Relaxation rate of a birth–death process with inflow

A count n = 0, 1, 2, … rises by one at rate b(n) = 12 (inflow) and falls by one at rate d(n) = 0.25n + 0.1n(n − 1)(n − 2) (decay + three-body loss). Bound the generator's gap Δ, with no cut-off on n.

Bounds are rounded outwards (lower ones down, upper ones up), and the constant B in Hardy's inequality is rounded up. Percentages come from the printed bounds.

For any observable f, the differences f(n+1) − f(n) decay under a tridiagonal matrix whose row n is −d(n), a(n) = b(n) + d(n+1), −b(n+1). Constants drop out, so its lowest level is Δ. A positive trial vector with successive ratios v(n) gives Chen's Barta-type bound Δ ≥ inf κ(n), κ = a(n) − d(n)/v(n−1) − b(n+1)v(n).
With v = 1, κ = 0.3n² − 0.3n + 0.25, and runs 0.25, 0.25, 0.85, 2.05, 3.85, 6.25, …. Its least value is at n = 0, so Δ ≥ 1/4.

From π(n+1)/π(n) = b(n)/d(n+1), the equilibrium π runs 5.0×10⁻⁶, 0.00024, 0.0057, 0.051, 0.180, 0.298, 0.265, 0.140, 0.047, 0.011, …, with median 5. Hardy's inequality gives Δ ≥ 1/(4B), where B is the largest product of a tail's probability and the resistance Σ1/(πb) between it and the median. From the unrounded π, the largest on each side are 0.0570 × 2.10 for n ≤ 3 and 0.465 × 0.279 for n ≥ 6. So Δ ≥ 1/(4 × 0.13) ≥ 1.92.

To force κ ≥ x, take p(n) = b(n+1)v(n) from the pivots p(n) = a(n) − x − b(n)d(n)/p(n−1):
n | b | d | a | p at x = 5.9, rounded down | at 6, up
0 | 12 | 0 | 12.25 | 6.35 | 6.25
1 | 12 | 0.25 | 12.5 | 6.12 | 6.02
2 | 12 | 0.5 | 13.35 | 6.46 | 6.36
3 | 12 | 1.35 | 15.4 | 6.99 | 6.86
4 | 12 | 3.4 | 19.25 | 7.51 | 7.31
5 | 12 | 7.25 | 25.5 | 8.01 | 7.6
6 | 12 | 13.5 | 34.75 | 8.62 | 7.44
7 | 12 | 22.75 | 47.6 | 10 | 4.91
8 | 12 | 35.6 | 64.65 | 16 | −28.3
9 | 12 | 52.65 | 86.5 | – | –
As p(8) ≥ b(9), continue with v = 1. Then κ(9 + j) − 5.9 ≥ 0.3j² + 5.1j + 15.95 ≥ 0, so Δ ≥ 5.9. The pivot −28.3 shows that a finite block has a level at or below 6, so Δ ≤ 6.

The same two tests, with x optimized:
pivots kept | tail v | Δ ≥ | Δ ≤ | width over the best upper bound | seconds
2 | 1 | 0.249 | 10.7 | 176% | 0.04
3 | 1 | 0.824 | 9.69 | 149% | 0.03
5 | 1 | 3.31 | 7.82 | 76% | 0.03
7 | 1 | 5.54 | 6.35 | 14% | 0.02
9 | 1 | 5.922 | 5.958 | 0.61% | 0.02
10 | 1 | 5.9329 | 5.9374 | 0.076% | 0.03
12 | 1 | 5.93417 | 5.93421 | <0.001% | 0.02

So 5.93417 ≤ Δ ≤ 5.93421, a width of under 0.001% of the upper bound. Hardy reaches 32% of that bound, and v = 1 reaches 4.2%. The test function n has ⟨b⟩/Var n ≈ 12.0/1.72, about 1.18 times that bound (uncertified).